Delsarte–Yudin bounds for 133 particles on the sphere S² with the Yukawa repulsion exp(−8r)/r

N = 133 classical particles lie on the unit sphere in ℝ³, and r is the chord between two. The energy E sums exp(−8r)/r over all 8778 pairs, and E₀ is its minimum.

Bounds are rounded outwards (lower ones down, upper ones up). Gaps come from the printed bounds, and shares of the gap are rounded so that they add up.

Write exp(−8r)/r as f(t), with t = x·y = 1 − r²/2. The zonal polynomials of S² are P₁ = t, P₂ = (3t² − 1)/2, P₃ = (5t³ − 3t)/2, P₄ = (35t⁴ − 30t² + 3)/8, P₅ = (63t⁵ − 70t³ + 15t)/8, P₆ = (231t⁶ − 315t⁴ + 105t² − 5)/16, … By the addition theorem, each structure factor S_k = 1 + (2/133) Σ_pairs P_k(t) is a sum of squares. For h = Σ c_k P_k,
E = 8844.5 c₀ − 66.5 h(1) + Σ_pairs (f − h) + 66.5 Σ_(k≥1) c_k S_k,
so E₀ ≥ 8844.5 c₀ − 66.5 h(1) if h ≤ f and c₁, c₂, … ≥ 0.

Where should h touch f? The uniform moments are ⟨t^j⟩ = 0, 1/3, 0, 1/5, 0, 1/7, 0, 1/9, 0, … If S₁ to S_m vanished, a particle's 132 partners would have Σ t^j = 133⟨t^j⟩ − 1 = −1, 130/3, −1, 128/5, −1, 18, −1, 124/9, −1, … up to j = m. Rule m, the Gauss or Radau quadrature for these sums, puts w partners at each root t of a polynomial. As f's derivatives are nonnegative, its Hermite interpolant there is an h ≤ f. Each has c_k ≥ 0, and proves E₀ ≥ 66.5 Σ w f. The last column is the rule's own 1 + Σ w P_(m+1)(t), which no real configuration can make negative. The table skips some m, and its entries are calculated from the unrounded t and w.
m | polynomial | t (w) | f(t) | lower bound | S_(m+1)
1 | 132t + 1 | −0.008 (132) | 8.237×10⁻⁶ | 0.07 | −65
2 | (t + 1)(393t − 127) | −1 (32.99), 0.323 (99.01) | 5.627×10⁻⁸, 7.796×10⁻⁵ | 0.5 | −72
3 | 387t² + 6t − 127 | −0.581 (65.98), 0.565 (66.02) | 3.738×10⁻⁷, 0.0006169 | 2.7 | −50
4 | (t + 1)(635t² − 242t − 127) | −1 (14.66), −0.296 (67.62), 0.677 (49.72) | 5.627×10⁻⁸, 1.587×10⁻⁶, 0.001999 | 6.6 | −53
5 | 620t³ + 15t² − 366t − 3 | −0.776 (36.64), −0.008 (58.63), 0.760 (36.73) | 1.499×10⁻⁷, 8.206×10⁻⁶, 0.005688 | 13.9 | −41
7 | 4095t⁴ + 140t³ − 3450t² − 60t + 339 | −0.862 (22.93), −0.346 (42.99), 0.328 (43), 0.846 (23.08) | 1.021×10⁻⁷, 1.216×10⁻⁶, 8.108×10⁻⁵, 0.02113 | 32.6 | −36
14 | degree 8 | −1 (2.05), −0.889 (12.15), …, 0.448 (22.79), 0.747 (16.51), 0.934 (8.19) | 5.627×10⁻⁸, 9.080×10⁻⁸, …, 0.0002129, 0.004761, 0.1507 | 87.6 | −25
20 | degree 11 | −1 (1.01), −0.945 (6.14), …, 0.635 (14.07), 0.821 (10.44), 0.945 (6.05) | 5.627×10⁻⁸, 7.135×10⁻⁸, …, 0.001260, 0.01383, 0.2145 | 97.31 | −1.1
21 | degree 11 | −0.990 (1.88), −0.931 (6.14), …, 0.636 (14.03), 0.821 (10.43), 0.945 (6.05) | 5.863×10⁻⁸, 7.557×10⁻⁸, …, 0.001267, 0.01386, 0.2145 | 97.31 | 22
At m = 22, the rule has a root outside (−1, 1). Rule 21 has S₂₃ = 7.6, S₂₄ = −14, S₂₅ = 2.4, S₂₆ = −2.8, S₂₇ = 1.2.

For an explicit h of degree 5, round the nodes to −0.8, −0.8, 0, 0, 0.8, 0.8 (doubled where h is tangent). Calculated unrounded and shown to 5 decimals (or to one digit where that would give 0), f's divided differences are
order 0: 1×10⁻⁷, 1×10⁻⁷, 0.00001, 0.00001, 0.01004, 0.01004
order 1: 6×10⁻⁷, 0.00001, 0.00005, 0.01254, 0.15205
order 2: 0.00001, 0.00005, 0.0156, 0.17439
order 3: 0.00005, 0.00972, 0.19849
order 4: 0.00604, 0.11798
order 5: 0.06996
h = 1×10⁻⁷ + (6×10⁻⁷)(t + 0.8) + 0.00001(t + 0.8)² + 0.00005(t + 0.8)²t + 0.00604(t + 0.8)²t² + 0.06996(t + 0.8)²t²(t − 0.8)
= 0.00001 + 0.00005t − 0.03186t² − 0.03506t³ + 0.06201t⁴ + 0.06996t⁵
= 0.00179 + 0.009 P₁ + 0.0142 P₂ + 0.01707 P₃ + 0.01417 P₄ + 0.00888 P₅.
Here f − h = (t + 0.8)²t²(t − 0.8)² f⁽⁶⁾(ξ)/720 ≥ 0, h(1) = 0.0651 and E₀ ≥ 11.

Rule 21 violates S₂₄ ≥ 0. Linear programs go further, with h ≤ f proved in interval arithmetic.
degree | k > 21 held at S_k ≈ 0 | nearest shells t (w) with w ≥ 0.01, uncertified | lower bound | next S_k ≤ −0.002 (k ≤ 52) | seconds
24 | 24 | 0.637 (13.93), 0.821 (10.4), 0.945 (6.05) | 97.33 | S₂₅ = −7.8 | 0.2
25 | 23, 24, 25 | 0.638 (13.81), 0.821 (10.37), 0.945 (6.04) | 97.34 | S₂₆ = −11 | 0.2
26 | 23, 24, 25, 26 | 0.642 (13.4), 0.822 (10.28), 0.945 (6.03) | 97.37 | S₂₇ = −11 | 0.2
27 | 23, 24, 25, 26, 27 | 0.647 (12.68), 0.823 (10.18), 0.945 (6.02) | 97.40 | S₂₈ = −13 | 0.2
52 | 23, 24, 25, 26, 27, 28, 29, 30, 31, 32, 33, 34, 35, 36, 39, 40, 41, 42, 45, 46, 47, 48, 49, 50, 51, 52 | 0.79 (5.68), 0.842 (5.56), 0.946 (5.88) | 97.658 | – | 0.4

The best of 1000 numerical descents has, numerically, the point group C3, 45 kinds of site and the Delaunay coordinations 5 (×12), 6 (×121), with t from −0.999 to 0.956. Its verified energy gives 97.658 ≤ E₀ ≤ 98.439. Relative to the upper bound, the gap is 100% at degree 1, 99% at 2, 97% at 3, 93% at 4, 86% at 5, 67% at 7, 11% at 14, 1.1% at 20, 1.1% at 21, 1.1% at 24, 1.1% at 25, 1.1% at 26, 1.1% at 27 and 0.79% at 52.

Of the remaining gap of 0.781, Σ (f − h) supplies 48.2% (all shares are uncertified, and from unrounded values). Here the trial's pairs are assigned to the relaxed optimum's nearest shell in t, for the first 7 of 24:
r | partners, relaxed | partners, trial | share of gap
0.329 | 5.88 | 5.91 | 44.9%
0.563 | 5.56 | 5.91 | 2.6%
0.648 | 5.68 | 5.46 | 0.4%
0.844 | 10.3 | 10.51 | 0.3%
0.948 | 5.29 | 5.46 | under 0.1%
1.078 | 4.41 | 4.56 | under 0.1%
1.120 | 9.47 | 9.38 | under 0.1%
The S_k supply 51.8%, with 28.2% from those that the next table leaves out. Forbidding P_k at degree 52 adds the last column to the relative gap. A 0 means zero within the solvers' tolerance.
k | c_k | relaxed S_k | trial S_k | share of gap | loss
1 | 0.0624 | 0 | 4.8×10⁻⁷ | under 0.1% | 99%
2 | 0.0965 | 0 | 6.3×10⁻⁵ | 0.1% | 99%
16 | 0.0136 | 0 | 0.048 | 5.6% | 5.4%
19 | 0.00185 | 0 | 0.061 | 1.0% | 0.69%
20 | 0.000524 | 0 | 2.2 | 10.0% | 0.057%
21 | 0 | 9.6 | 8.6 | 0% | 0
22 | 0 | 8.5 | 4.8 | 0% | 0
23 | 0.000285 | 0 | 0.50 | 1.2% | 0.090%
24 | 0.000668 | 0 | 1.0 | 5.7% | 0.19%

No slack term can exceed the gap, so a ground state has every r ≥ 0.16 (by interval bounds on the last f − h; the trial's least is 0.297) and S₁ ≤ 0.781/(66.5c₁) ≤ 0.19, or |Σx| ≤ 5.1.